TE gap above band 9 of a hexagonal photonic crystal of round holes, with plane group p6

Light in the plane of an infinite crystal obeys −∇·(∇H/ε) = (2πν)² H, for the field perpendicular to the plane, where ν is 1 over the vacuum wavelength. The cell is spanned by two unit vectors 120° apart. With centres in fractional coordinates, ε = 1 in discs of radius 0.14 centred at (0.15, 0.7), (0.3, 0.45), (0.45, 0.15), (0.55, 0.85), (0.7, 0.55) and (0.85, 0.3); and ε = 6 elsewhere. Bound max ν₉(k) and min ν₁₀(k) over the Brillouin zone.

Bounds, including that on |k|, are rounded outwards (lower ones down, upper ones up). So are the percentages that bound gap/midgap, which come from the printed bounds on ν.

Wave vectors are listed in the reciprocal basis, so exp(2πi G·r) is periodic for integers G = (h, j), and |G|² = (4/3)[h² + hj + j²]. The discs fill f = 6×π×0.14²/(√3/2) ≈ 0.4266 of the cell. So 1/ε has mean 0.5222 and Fourier coefficients (5/6) × f F S, where F = 2J₁(x)/x at x = 2π|G| × radius, and S is the mean of exp(−2πi G·r) over the centres. These are the first few, with each entry calculated from unrounded values:

G | G² | x | F | S | coefficient
(1, 0) | 4/3 | 1.02 | 0.876 | −0.224 | −0.0698
(1, 1) | 4 | 1.76 | 0.660 | −0.074 | −0.0173
(2, 0) | 16/3 | 2.03 | 0.566 | −0.103 | −0.0207
(1, 2) | 28/3 | 2.69 | 0.332 | −0.214 | −0.0252
(2, 1) | 28/3 | 2.69 | 0.332 | 0.967 | 0.1140
(3, 0) | 12 | 3.05 | 0.211 | −0.243 | −0.0182
(2, 2) | 16 | 3.52 | 0.074 | −0.333 | −0.0087

Write [g] for a function's matrix in the kept plane waves. Ritz's method, with [1/ε], gives upper bounds. By Cauchy–Schwarz, multiplication by a positive g is at least the operator that is [1/g]⁻¹ on those waves and 0 on the rest. Apply that to g = 1/ε − 1/c, with a constant c > 6. The omitted waves then decouple and see ε = c. So replacing [1/ε] by 1/c + [1/g]⁻¹ gives lower bounds, so long as each omitted wave has |k + G|² ≥ cν².

Symmetry and time reversal leave 1/6 of the zone, a triangle with corners Γ = (0, 0), K′ = (2/3, −1/3) and K = (1/3, 1/3). There |k| ≤ 0.667, so c = (least omitted |G| − 0.667)²/1.19², rounded down, serves up to ν = 1.19. The usual inverse rule, [ε]⁻¹, is the limit c → ∞, which has no such guarantee. Where a coarse search puts the edges:

waves | next G² | c | ν₉ at Γ | ν₁₀ at M = (1/2, 0) | ν₁₀ by the inverse rule | time
19 | 28/3 | 4.02 | ≤ 1.326, no lower bound | ≤ 1.342, no lower bound | 1.045 | 3 ms
61 | 76/3 | 13.4 | [0.952, 1.067] | [1.050, 1.191] | 1.083 | 11 ms
199 | 76 | 45.7 | [0.971, 1.017] | [1.086, 1.147] | 1.090 | 50 ms
595 | 676/3 | 145 | [0.974, 0.995] | [1.094, 1.126] | 1.095 | 0.6 s

With 595 waves, the symmetry points and corners have:

k | vacuum ν² | ν₉ | ν₁₀
Γ | 0, 4/3 (×6), 4 (×6) | [0.974, 0.995] | [1.126, 1.155]
M = (1/2, 0) | 1/3 (×2), 1 (×2), 7/3 (×4), 3 (×2) | [0.942, 0.964] | [1.094, 1.126]
K′ | 4/9 (×3), 16/9 (×3), 28/9 (×6) | [0.905, 0.926] | [1.113, 1.146]

The quadratic form is convex in k. So on a triangle, the top Ritz value in the centre's nine lowest states is greatest at a corner, and bounds ν₉ from above. Five triangles give ν₉ ≤ 1.022:

corners | its ν there
Γ, (1/3, −1/6), (1/6, 1/6) | 1.022, 0.993, 0.993
(1/6, 1/6), (1/3, −1/6), (1/3, 1/12) | 0.989, 1.000, 0.969
(1/6, 1/6), (1/3, 1/12), K | 0.978, 0.973, 0.941
(1/3, −1/6), (1/2, 0), K | 1.013, 0.971, 0.976
(1/3, −1/6), K′, (1/2, 0) | 0.985, 0.945, 0.986

For ν₁₀, take the lower-bound form, replace it by its tangent in k at the centre, and add a large penalty, of rank nine, on its own nine lowest states there. The least eigenvalue is then at most ν₁₀², and concave in k, so it's least at a corner. Five triangles give ν₁₀ ≥ 1.067:

corners | its ν there
Γ, (1/3, −1/6), (1/6, 1/6) | 1.111, 1.087, 1.089
(1/6, 1/6), (1/3, −1/6), (1/3, 1/12) | 1.093, 1.083, 1.095
(1/6, 1/6), (1/3, 1/12), K | 1.091, 1.098, 1.090
(1/3, −1/6), (1/2, 0), K | 1.067, 1.087, 1.074
(1/3, −1/6), K′, (1/2, 0) | 1.085, 1.090, 1.079

Now bisect the worst cell repeatedly, each half keeping its parent's bound if that is better.

triangles | max ν₉ ≤ | min ν₁₀ ≥ | gap/midgap ≥ | time
1 + 1 | 1.056 | 1.027 | not proved | 0.4 s
5 + 5 | 1.022 | 1.067 | 4.3% | 2.2 s
20 + 20 | 0.997 | 1.090 | 8.9% | 9.0 s
20 + 80 | 0.997 | 1.094 | 9.2% | 29 s

So 0.997 < ν < 1.094 has no TE mode. Conversely ν₉ ≥ 0.974 at Γ and ν₁₀ ≤ 1.126 at M = (1/2, 0), which encloses both edges and limits the ratio to 14.5%. Before rounding, the cutoff's uncertainty in those two levels makes up nearly all of the enclosures' combined width. Those two Ritz states hold 90% and 71% of their electric energy where ε = 6.

TM modes fill this gap: band 13 runs from below 0.964 at Γ to above 1.111 at K′ and band 14 runs from below 1.082 at Γ to above 1.127 at M = (1/2, 0).

With 301 waves and other sizes:

radius | max ν₉ | min ν₁₀
0.125 | [0.931, 0.957] | [1.012, 1.061]
0.135 | [0.957, 0.988] | [1.063, 1.111]
0.145 | [0.988, 1.028] | [1.113, 1.160]
0.155 | [1.027, 1.083] | [1.161, 1.209]

Raising ε anywhere lowers every frequency, so 1.028 < ν < 1.063 stays free of TE modes even if each radius errs independently by up to 0.005.